Weighted cluster bounds for the spinless model with two repulsions on the honeycomb lattice at n = 1/2

Spinless fermions move on an infinite two-dimensional lattice with sites A and B in each cell. Each cell's bonds, with the far end's cell offset in brackets, are of two types:
  α: A–B, B–A(1,0), B–A(0,1), with t = 1, V = 1
  β (farther pairs): A–A(1,0), B–B(1,0), A–A(0,1), B–B(0,1), A–A(1,−1), B–B(1,−1), with t = 0, V = 0.25
Each site has nine bonds.

  H = Σ_bonds [−t T_ij + V q_i q_j],

with T_ij = c†_i c_j + h.c. and q_i = n_i − ½. There are n = 1/2 fermions per site, or 1 per cell, and e is the ground-state energy per site. How well do clusters of 2 to 14 sites bound e from below?

Bounds are rounded outwards (lower ones down, upper ones up). Unless stated otherwise, gaps and percentages come from the printed numbers.

Single bonds. First write H as a sum of two-site operators h.
  α, 3 per cell: h = −T_12 + q_1 q_2. With N = 0 to 2 fermions the lowest levels are 0.25, −1.25 and 0.25.
  β, 6 per cell: h = 0.25 q_1 q_2. The levels are 0.0625, −0.0625 and 0.0625.
The minima add, so e ≥ [3 × (−1.25) + 6 × (−0.0625)]/2 = −2.0625.

Upper bounds come from trial states. Uncorrelated sites, filled at random, have energy 0. A Hartree–Fock state with about equal densities on all sites gives e ≤ −0.8905. Separate strips holding 22/27 of the bonds, in matrix-product states of bond dimension 50, give e ≤ −0.8337. A gap is the distance from a lower bound to −0.8905, relative to the energy 0.8905 gained over the uncorrelated sites.

Anderson's clusters. Averaging a ground state over the lattice's symmetries keeps its energy and gives equivalent terms equal means. All sites are equivalent. So if a cluster operator h has the same total coefficient, for each type of term, as one cell of H, then 2e = ⟨h⟩, which is at least the lowest level λ of h over all sectors of particle number. Particle–hole symmetry makes a chemical potential unnecessary. A cluster's means refer to the lowest state of h, or to a mixture if there are several. The table gives the lower bound on e when each total is shared equally, and when the shares are optimized. Sites are named by position, so B10 is site B of cell (1,0).
row | sites | shape | bonds | largest sector | equal weights | optimized | gap | seconds
(a) | A00 B00 A01 | triangle | 2α 1β | 3 | −1.2482 | −1.2482 | 40% | <0.1
(b) | A00 B00 A01 A10 | complete graph | 3α 3β | 6 | −1.0536 | −1.0536 | 18% | <0.1
(c) | A01 B01 A10 B10 A11 | four triangles | 4α 4β | 10 | −1.2100 | −1.1705 | 31% | <0.1
(d) | A00 B00 A01 B01 A10 | five triangles | 4α 4β | 10 | −1.1605 | −1.0091 | 13% | <0.1
(e) | B00 A01 B01 A10 B10 A11 | eight triangles | 6α 6β | 20 | −1.1705 | −1.1705 | 31% | <0.1
(f) | A01 B01 A02 B10 A11 B11 | eight triangles | 5α 6β | 20 | −1.0541 | −0.9980 | 12% | <0.1
(g) | A00 B00 A01 B01 A10 B10 A11 | eleven triangles | 7α 8β | 35 | −1.0874 | −1.0043 | 13% | 0.2
(h) | A01 B01 A02 B02 B10 A11 B11 | ten triangles | 6α 8β | 35 | −1.1342 | −0.9973 | 12% | 0.2
(i) | A01 B01 A02 B02 B10 A11 B11 A12 | 14 triangles | 8α 10β | 70 | −1.0935 | −0.9962 | 12% | 0.3
(j) | A01 B01 A02 A10 B10 A11 B11 A20 | 13 triangles | 7α 10β | 70 | −1.0624 | −0.9776 | 9.8% | 0.3
(k) | A00 B00 A01 B01 A02 A10 B10 A11 A20 | 17 triangles | 9α 12β | 126 | −0.9822 | −0.9710 | 9.0% | 0.2
(l) | A01 B01 A02 A10 B10 A11 B11 A12 A20 | 15 triangles | 8α 12β | 126 | −1.0447 | −0.9679 | 8.7% | 0.6
(m) | B00 A01 B01 A02 B02 A10 B10 A11 B11 A12 | 20 triangles | 11α 14β | 252 | −1.0858 | −0.9928 | 11% | 0.5
(n) | A01 B01 A02 A10 B10 A11 B11 A12 A20 A21 | 19 triangles | 9α 15β | 252 | −0.9965 | −0.9420 | 5.8% | 0.3
(o) | A01 B01 A02 B02 A10 B10 A11 B11 A12 A20 B20 A21 | 27 triangles | 13α 19β | 924 | −1.0248 | −0.9419 | 5.8% | 3
(p) | A00 B00 A01 B01 A02 B02 A10 B10 A11 B11 A12 A20 B20 A21 | 34 triangles | 16α 23β | 3432 | −1.0064 | −0.9409 | 5.7% | 10
(q) | A01 B01 A02 B02 A10 B10 A11 B11 A12 B12 A20 B20 A21 B21 | 34 triangles | 15α 24β | 3432 | −1.0407 | −0.9405 | 5.6% | 4
With equal weights (c), (d), (e), (f), (g), (h), (i), (j), (m), (n), (o), (p) and (q) each lose to some smaller cluster. Optimized, (j) with 8 sites beats every equal-weight row. At equal size, optimized (f) beats (e), (h) beats (g), (j) beats (i), (l) beats (k) and (n) beats (m) despite having fewer bonds.

Number the sites as listed, from 1. Row (c) has bonds α 12 25 34 45, β 13 15 24 35. Its optimized weights round to
  h = −0.96(T_12 + T_34)/2 − 2.04(T_25 + T_45)/2 + 1.15(q_1 q_2 + q_3 q_4)/2 + 1.85(q_2 q_5 + q_4 q_5)/2 + 0.14 q_1 q_3 + 1.07(q_1 q_5 + q_3 q_5)/2 + 0.29 q_2 q_4.
With 0, 1, 2, … fermions the lowest levels are about 1.12, −1.57, −2.341, −2.341, −1.57, 1.12. The proved minimum gives e ≥ −2.3409/2 ≥ −1.1705.

Row (d) has bonds α 12 23 25 34, β 13 15 24 35. Its optimized weights round to
  h = −2.17(T_12 + T_25)/2 − 0.77 T_23 − 0.06 T_34 + 0.98(q_1 q_2 + q_2 q_5)/2 + 1.92 q_2 q_3 + 0.1 q_3 q_4 + 0.37(q_1 q_3 + q_3 q_5)/2 + 0.03 q_1 q_5 + 1.1 q_2 q_4.
The levels are about 1.12, −2.022, −2.022, −2.022, −2.022, 1.12. The proved minimum gives e ≥ −2.0224/2 = −1.0112. A separate certificate, not shown, has less rounded coefficients, and its own minimum over all particle numbers gives −1.0091.

Row (f) has bonds α 12 23 25 45 56, β 13 15 24 26 35 46. Its optimized weights round to
  h = −1.97(T_12 + T_23 + T_45 + T_56)/4 − 1.03 T_25 + 2.15(q_1 q_2 + q_2 q_3 + q_4 q_5 + q_5 q_6)/4 + 0.85 q_2 q_5 + 0.57(q_1 q_3 + q_4 q_6)/2 + 0.93(q_1 q_5 + q_2 q_4 + q_2 q_6 + q_3 q_5)/4.
The levels are about 1.12, −1.35, −1.996, −1.996, −1.996, −1.35, 1.12. The proved minimum gives e ≥ −1.9962/2 = −0.9981. A separate certificate with less rounded coefficients gives −0.9980.

Row (l) has bonds α 12 23 26 45 56 59 67 78, β 13 14 16 25 27 36 38 46 49 57 68 69. In its certificate, h is the sum over rows of the coefficient times the average of the operators.
operators | equal share | mean at equal shares (uncertified) | optimized coefficient, rounded
T_ij on α bonds, total −3:
  T_12 | 1/8 | 0.65 | −0.31
  T_23 | 1/8 | 0.61 | −0.3
  T_26 | 1/8 | 0.41 | −0.67
  T_45 | 1/8 | 0.64 | −0.31
  T_56 | 1/8 | 0.41 | −0.67
  T_59 | 1/8 | 0.63 | −0.31
  T_67 | 1/8 | 0.50 | −0.32
  T_78 | 1/8 | 0.83 | −0.11
q_i q_j on α bonds, total 3:
  q_1 q_2 | 1/8 | −0.11 | 0.24
  q_2 q_3 | 1/8 | −0.10 | 0.24
  q_2 q_6 | 1/8 | −0.05 | 0.74
  q_4 q_5 | 1/8 | −0.11 | 0.18
  q_5 q_6 | 1/8 | −0.05 | 0.7
  q_5 q_9 | 1/8 | −0.11 | 0.2
  q_6 q_7 | 1/8 | −0.08 | 0.62
  q_7 q_8 | 1/8 | −0.19 | 0.08
q_i q_j on β bonds, total 1.5:
  q_1 q_3 | 1/12 | −0.03 | 0.04
  q_1 q_4 | 1/12 | −0.04 | 0
  q_1 q_6 | 1/12 | −0.04 | 0.15
  q_2 q_5 | 1/12 | −0.004 | 0.28
  q_2 q_7 | 1/12 | −0.004 | 0.26
  q_3 q_6 | 1/12 | −0.05 | 0.15
  q_3 q_8 | 1/12 | −0.06 | −0.03
  q_4 q_6 | 1/12 | −0.04 | 0.13
  q_4 q_9 | 1/12 | −0.02 | −0.02
  q_5 q_7 | 1/12 | −0.002 | 0.25
  q_6 q_8 | 1/12 | 0.03 | 0.19
  q_6 q_9 | 1/12 | −0.04 | 0.1
The levels are about 1.12, −1.05, −1.71, −1.937, −1.936, −1.936, −1.937, −1.71, −1.05, 1.12. The proved minimum gives e ≥ −1.9366/2 = −0.9683. A separate certificate with less rounded coefficients gives −0.9679. Equal weights let ⟨T_78⟩ exceed ⟨T_56⟩ by 0.42, and the optimum brings both to about 0.56.

Reweighting (l) gains 0.0768, or 50% of its gap at equal weights. By the unrounded bounds of separate runs, reweighting only q_i q_j gives 81% of that gain and only T_ij gives 76%.

The gap 0.0774 of (l) splits among the terms of H by the difference of their uncertified means:
term | coefficient per site | mean in the bound | in the best trial state | part of the gap
T_ij on α bonds | −1.5 | 0.5568 | 0.5248 | 0.048
q_i q_j on α bonds | 1.5 | −0.0892 | −0.0689 | 0.030
q_i q_j on β bonds | 0.75 | 0.0015 | 0.0000 | −0.001

Result: −0.9405 ≤ e ≤ −0.8905, a gap of 5.6%. The lower bound comes from row (q), by a separate certificate that is not shown.